Casimir bounds for Fe₁₀ as a ring of 10 with third-neighbour bonds

All 10 sites are Fe³⁺ (s = 5/2). H = Σ J Sᵢ·Sⱼ over 20 bonds (model values, cm⁻¹):
J = 30 on 1–4, 1–8, 2–5, 2–9, 3–6, 3–10, 4–7, 5–8, 6–9, 7–10
J = 20 on 1–2, 1–10, 2–3, 3–4, 4–5, 5–6, 6–7, 7–8, 8–9, 9–10
Bound E₀, the lowest of its 6.0×10⁷ energies, by splitting H into solvable pieces.

Bounds, including those in the coupled state's steps, are rounded outwards (lower ones down, upper ones up). Gaps, the slack and its shares come from the printed numbers.

If H is a sum of pieces, E₀ is at least the sum of their lowest eigenvalues. S(A) sums the spins on the sites A, so S(A)² = Σ s(s+1) + 2Σ Sᵢ·Sⱼ. Two such spins of sizes a and b, coupled to c (written a ⊗ b → c), have S(A)·S(B) = [c(c+1) − a(a+1) − b(b+1)]/2. Images are under the 20 symmetries generated by (2 10)(3 9)(4 8)(5 7) and (1 2 3 4 5 6 7 8 9 10).

Minimizing each bond, E₀ ≥ −10×20×(5/2)×(5/2 + 1) − 10×30×(5/2)×(5/2 + 1) = −4375. That would need S₁·S(2,4,8,10) = −4×8.75 = −35, below its minimum −27.5.

A star is a site with some of its neighbours. A linear program shares the couplings among stars:
  5 S₁·S(2,4,8,10) ≥ −5×(5/2)×(10 + 1) = −137.5 [10 images]
  5 S₁·S(2,4,8) ≥ −5×(5/2)×(15/2 + 1) = −106.25 [20 images]
Pairs in several pieces get their full J: 4×5 = 20 on 1–2; 6×5 = 30 on 1–4 (and pairs equivalent by symmetry). So E₀ ≥ −10×137.5 − 20×106.25 = −3500. Bicliques such as S(1,3)·S(2,4,10) gain nothing.

Any state's mean energy bounds E₀ from above. A collinear state with 2, 4, 6, 8, 10 down satisfies every bond and gives −10×187.5 − 10×125 = −3125. In a coupled state Sᵢ acts as gᵢS(A) (projection theorem), with g = 1 at first. Joining A to B adds the energy K times the product S(A)·S(B), where K = Σ J gᵢgⱼ over the bonds between them:
  Align S(1,3,5,7) to 10: g = 1/4.
  Align S(2,6,8,10) to 10: g = 1/4.
  S(2,6,8,10) with S₉, 10 ⊗ 5/2 → 15/2: product (63.75 − 110 − 8.75)/2 = −27.5, K = 2×30×(1/4) + 2×20×(1/4) = 25, energy −687.5; g scales by (110 − 27.5)/63.75 = 22/17 and −5/17.
  S(2,6,8,9,10) with S₄, 15/2 ⊗ 5/2 → 10: product (110 − 63.75 − 8.75)/2 = 18.75, K = 0, energy 0; g scales by (63.75 + 18.75)/110 = 3/4 and 1/4.
  S(1,3,5,7) with S(2,4,6,8,9,10), 10 ⊗ 10 → 0: product (0 − 110 − 110)/2 = −110, K = 6×20×(33/136)×(1/4) + 2×30×(1/4)×(1/4) + 6×30×(33/136)×(1/4) + 2×20×(1/4)×(1/4) = 3325/136, energy < −2689.3.
So E₀ ≤ −687.5 − 2689.3 = −3376.8, with S = 0.

method | certified E₀ | relative gap to −3415.7
20 bonds | ≥ −4375.0 | 28%
+ 110 stars | ≥ −3500.0 | 2.5%
+ 50 bicliques | ≥ −3500.0 | 2.5%
+ mixtures of S(A)², S(B)², S(A)·S(B) (0.1 s) | ≥ −3500.0 | 2.5%
SDP, ⟨O†O⟩ ≥ 0 for O linear in the spins (5 moments, <0.1 s) | ≥ −4375.1 | 28%
SDP, O quadratic (76 moments, 0.1 s) | ≥ −3417.4 | 0.050%
collinear | ≤ −3125.0 | 8.5%
coupled | ≤ −3376.8 | 1.1%
matrix-product state (80 multiplets kept, S = 0, 2 s) | ≤ −3415.7 | 0

Uncertified ⟨Sᵢ·Sⱼ⟩, averaged over images, in the matrix-product state (coupled state in brackets): −6.65 (−6.75) on 1–2, −6.95 (−6.75) on 1–4. The last split's slack, −3415.7 + 3500 = 84.3, divides among its pieces by how far their means in that state (from unrounded correlations) exceed their minima:
piece | mean | minimum | share with images
5 S₁·S(2,4,8) | −102.78 | −106.25 | 82%
5 S₁·S(2,4,8,10) | −136.0 | −137.5 | 18%